Lower bounds from smaller clusters, for an exciton on a neutral double donor with hole mass 1 and electron mass 1 in a plane

Five point charges move in a continuous plane, with H = Σ pᵢ²/2mᵢ + Σᵢ<ⱼ qᵢqⱼ/rᵢⱼ and ħ = 1. Particles 1 to 5 have charges +2, +1, −1, −1, −1 and masses ∞, 1, 1, 1, 1. E is the bottom of the spectrum. No exclusion principle is imposed, as if identical particles were bosons or all had different internal states. Labels such as 13 name groups of particles. Bound E by splitting H.

Bounds are rounded outwards (lower ones down, upper ones up). Gaps, and percentages of them, come from the printed numbers.

If H is split into pieces, E is at least the sum of their ground energies. An attraction −g/r with kinetic energy νk²/2, where the momentum k is conjugate to the separation, has the ground energy −2g²/ν. An isolated pair has ν = 1/mᵢ + 1/mⱼ:
attracting pairs | g | ν | energy alone
13, 14, 15 | 2 | 1 | −8
23, 24, 25 | 1 | 2 | −1

Drop the repulsions (12, 34, 35, 45) and divide each particle's kinetic energy equally among its attractions. Rounded down, the pairs get ν₁₃ = ν₁₄ = ν₁₅ = 0.5; ν₂₃ = ν₂₄ = ν₂₅ = 5/6, so E ≥ −2[3 × 4/0.5 + 3 × 1/(5/6)] = −55.200. Better, particle 2 gives 1/3 to 23, 1/3 to 24 and 1/3 to 25; 3 gives 0.89 to 13 and 0.11 to 23; 4 gives 0.89 to 14 and 0.11 to 24; 5 gives 0.89 to 15 and 0.11 to 25. Then ν₁₃ = ν₁₄ = ν₁₅ = 0.89; ν₂₃ = ν₂₄ = ν₂₅ = 0.4433, and E ≥ −2[3 × 4/0.89 + 3 × 1/0.4433] ≥ −40.502.

Any combination Σcₙpₙ with cⱼ − cᵢ = 1 (and c₁ = 0) is conjugate to the separation of i and j. A semidefinite program picks
k₁₃ = 0.128p₂ + p₃ + 0.012p₄ + 0.012p₅, ν₁₃ = 0.91
k₁₄ = 0.128p₂ + 0.012p₃ + p₄ + 0.012p₅, ν₁₄ = 0.91
k₁₅ = 0.128p₂ + 0.012p₃ + 0.012p₄ + p₅, ν₁₅ = 0.91
k₂₃ = −0.66p₂ + 0.34p₃ − 0.046p₄ − 0.046p₅, ν₂₃ = 0.729
k₂₄ = −0.66p₂ − 0.046p₃ + 0.34p₄ − 0.046p₅, ν₂₄ = 0.729
k₂₅ = −0.66p₂ − 0.046p₃ − 0.046p₄ + 0.34p₅, ν₂₅ = 0.729
To three decimals, Σνk² is 0.997p₂² + 0.998p₃² + 0.998p₄² + 0.998p₅² + 0.001p₃·p₄ + 0.001p₃·p₅ + 0.001p₄·p₅, and twice the kinetic energy is p₂² + p₃² + p₄² + p₅². Unrounded, the latter minus the former is positive semidefinite. So E ≥ −2[3 × 4/0.91 + 3 × 1/0.729] ≥ −34.605.

A triple can also keep part of a repulsion. Each takes a positive part of the kinetic form, which fixes its three ν (rounded here, with their shares of the isolated values; the rest of each is spent in triples that lack that pair). Its energy is at least inf (hφ)/φ for its Hamiltonian h and any φ > 0 (Barta). Here log φ is a polynomial of 255 terms in compactified distances, and Bernstein expansions verify the infimum. With optimized shares:
134 (and likewise 135, 145): potential −0.8/r₁₃ − 0.8/r₁₄ + 0.98/r₃₄, with ν₁₃ = 0.3687 (37%), ν₁₄ = 0.3687 (37%), ν₃₄ = 0.6334 (32%). Its pair 13 alone would have −3.472, and the triple is above −3.5256.
234 (and likewise 235, 245): potential −0.02/r₂₃ − 0.02/r₂₄ + 0.02/r₃₄, with ν₂₃ = 0.02495 (1.2%), ν₂₄ = 0.02495 (1.2%), ν₃₄ = 0.00035 (0.018%). Its pair 23 alone would have −0.0321, and the triple is above −0.0432.
123 (and likewise 124, 125): potential −0.4/r₁₃ − 0.96/r₂₃ + (2/3)/r₁₂, with ν₁₃ = 0.2562 (26%), ν₂₃ = 0.9846 (49%), ν₁₂ = 0.2764 (28%). Its pair 23 alone would have −1.872, and the triple is above −1.9137.
So E ≥ −3 × 3.5256 − 3 × 0.0432 − 3 × 1.9137 ≥ −16.448.

From above, 300 correlated Gaussians give E ≤ −14.185, in ball arithmetic. Relative to that energy:
pieces | E ≥ | gap | seconds
pairs, equal shares | −55.200 | 289% | –
pairs, tuned shares | −40.502 | 186% | –
pairs, mixed momenta | −34.605 | 144% | 0.02
triples | −16.448 | 16% | 84
Thus −16.448 ≤ E ≤ −14.185, from the row for triples. Triples close 89% of the gap that pairs leave.

The rest is uncertified. The triples' own trial energies add up to −16.158, so up to about 13% of their gap comes from bounding them, and the rest from the splitting. With the repulsions dropped, the best triples would give about −33.2. In the Gaussian state the repulsion is 3.32 (12) and 8.34 (34, 35, 45), or 57% of the pairs' gap of 20.420. Each triple's mean in that state exceeds its bound. The last column is the loss, relative to |E|, of the best splitting without that triple and its copies.
triple | mean | excess, over all copies | loss without it
134 (×3) | −3.1586 | 1.1010 | 60%
234 (×3) | 0.0001 | 0.1299 | 0.52%
123 (×3) | −1.5700 | 1.0311 | 38%

The relaxations' optimal ⟨1/r⟩, beside the Gaussian state's:
pairs | coupling | pairs' optimum | triples' optimum | Gaussians
12 | +2 | dropped | 1.6 | 1.66
13, 14, 15 | −2 | 8.79 | 5.2 | 5.73
23, 24, 25 | −1 | 5.49 | 2.8 | 1.88
34, 35, 45 | +1 | dropped | 1.5 | 2.78